Certified correlations of a spin-(½, ½, 1) Heisenberg strip with three sites and three squares per cell

Each cell n ∈ ℤ has spins aₙ, bₙ and cₙ of lengths ½, ½ and 1 (ħ = 1), and

H = Σₙ [aₙ·bₙ + aₙ·cₙ + cₙ·aₙ₊₁ + 2 (aₙ·bₙ₊₁ + bₙ·aₙ₊₁)].

Bound the mean of O = bₙ·cₙ, averaged over n, in every ground state, and then other correlations.

Bounds, including those on probabilities, are rounded outwards (lower ones down, upper ones up). Widths and probabilities come from the printed bounds.

The spectrum of O runs from −1 to 0.5. A matrix-product state of bond dimension χ = 48 has energy at most U = −2.8781 per cell. A ground state of H is a trial state for H + tΣₙO, so if that operator's energy is at least L(t), then t⟨O⟩ ≥ L(t) − U.

For t = 0.5, that operator is the sum of the translates of

K = a₂·b₂ + a₂·c₂ + c₁·a₂ + 2 a₂·b₃ + 2 b₁·a₂ + 0.5 b₁·c₁.

The cluster also holds a₃, which this operator leaves free but the sectors count. The lowest sectors of K begin at −2.720 for total spin 3/2, −2.745 for 5/2 and −2.745 for 7/2. The lowest is a root of 32λ⁴ − 56λ³ − 188λ² + 474λ − 257. So ⟨O⟩ ≥ (−2.745 + 2.8781)/0.5 ≥ 0.266.

Averaged over translations, any state's density matrix on the consecutive sites a₁, b₁, c₁, a₂, b₂, c₂, a₃, b₃, c₃ (written a₁…c₃) has equal marginals on its first and last six spins. Minimizing the energy over all such matrices, at round values of t picked with hindsight from the optimization below, gives:

t | L(t) | ⟨O⟩
−10 | −7.824 | ≤ 0.495
−5 | −5.346 | ≤ 0.494
−2 | −3.879 | ≤ 0.501
0.5 | −2.705 | ≥ 0.346
1 | −2.546 | ≥ 0.332
2 | −3.117 | ≥ −0.120

With t optimized for each side, and shown rounded, the interval closes as follows. Each row rests on separate certificates, which are not printed. At infinite t, H drops out, which leaves a bound on O alone, such as an end of its spectrum. Widths are fractions of the operator's spectral range.

best cluster tried of each length, by L(0) | L(0) | best t (lower, upper) | ⟨O⟩ | width | time
a₁…b₂ | −3.691 | 1.287, −∞ | −0.358 to 0.5 | 57% | 0.07 s
a₁…c₂ | −3.510 | 1.38, −∞ | −0.330 to 0.5 | 55% | 0.1 s
b₁…b₃ | −2.982 | 0.82145, −∞ | 0.357 to 0.5 | 9.5% | 0.1 s
b₁…c₃ | −2.960 | 0.879, −11 | 0.362 to 0.497 | 9.0% | 0.3 s
a₁…c₃ | −2.931 | 0.88, −5.4 | 0.383 to 0.494 | 7.4% | 1 s

Without any U, a₁…c₃ allows −1 to 0.5; with U = −2.24999 (χ = 1), −0.296 to 0.5; with U = −2.592 (χ = 2), 0.068 to 0.5; with U = −2.8723 (χ = 4), 0.377 to 0.495.

The same method bounds other means. The last two columns, from the density matrix that gives L(0) and from the trial state, are uncertified.

operator | spectral range | proved on a₁…c₃ | width | at L(0) | trial state
aₙ·bₙ | 1 | −0.368 to −0.173 | 20% | −0.277 | −0.265
aₙ·cₙ | 1.5 | −0.702 to −0.431 | 18% | −0.573 | −0.587
aₙ·bₙ₊₁ | 1 | −0.477 to −0.277 | 20% | −0.377 | −0.360
bₙ·cₙ | 1.5 | 0.383 to 0.494 | 7.4% | 0.459 | 0.466
aₙ·aₙ₊₁ | 1 | 0.156 to 0.249 | 9.3% | 0.230 | 0.203
bₙ·bₙ₊₁ | 1 | 0.163 to 0.25 | 8.7% | 0.243 | 0.218
cₙ·cₙ₊₁ | 3 | 0.721 to 1 | 9.3% | 0.973 | 0.966
bₙ·cₙ₊₁ | 1.5 | 0.368 to 0.5 | 8.8% | 0.473 | 0.450
cₙ·aₙ₊₂ | 1.5 | −0.758 to −0.237 | 35% | −0.410 | −0.400

These averages over n have consequences. The spins aₙ and cₙ add up to ½ with mean probability 62.0 to 80.2%. The spins aₙ and bₙ₊₁ are entangled for at least some n, as −0.277 < −0.25, the limit for separable states, and form a singlet with mean probability 52.7 to 72.7%.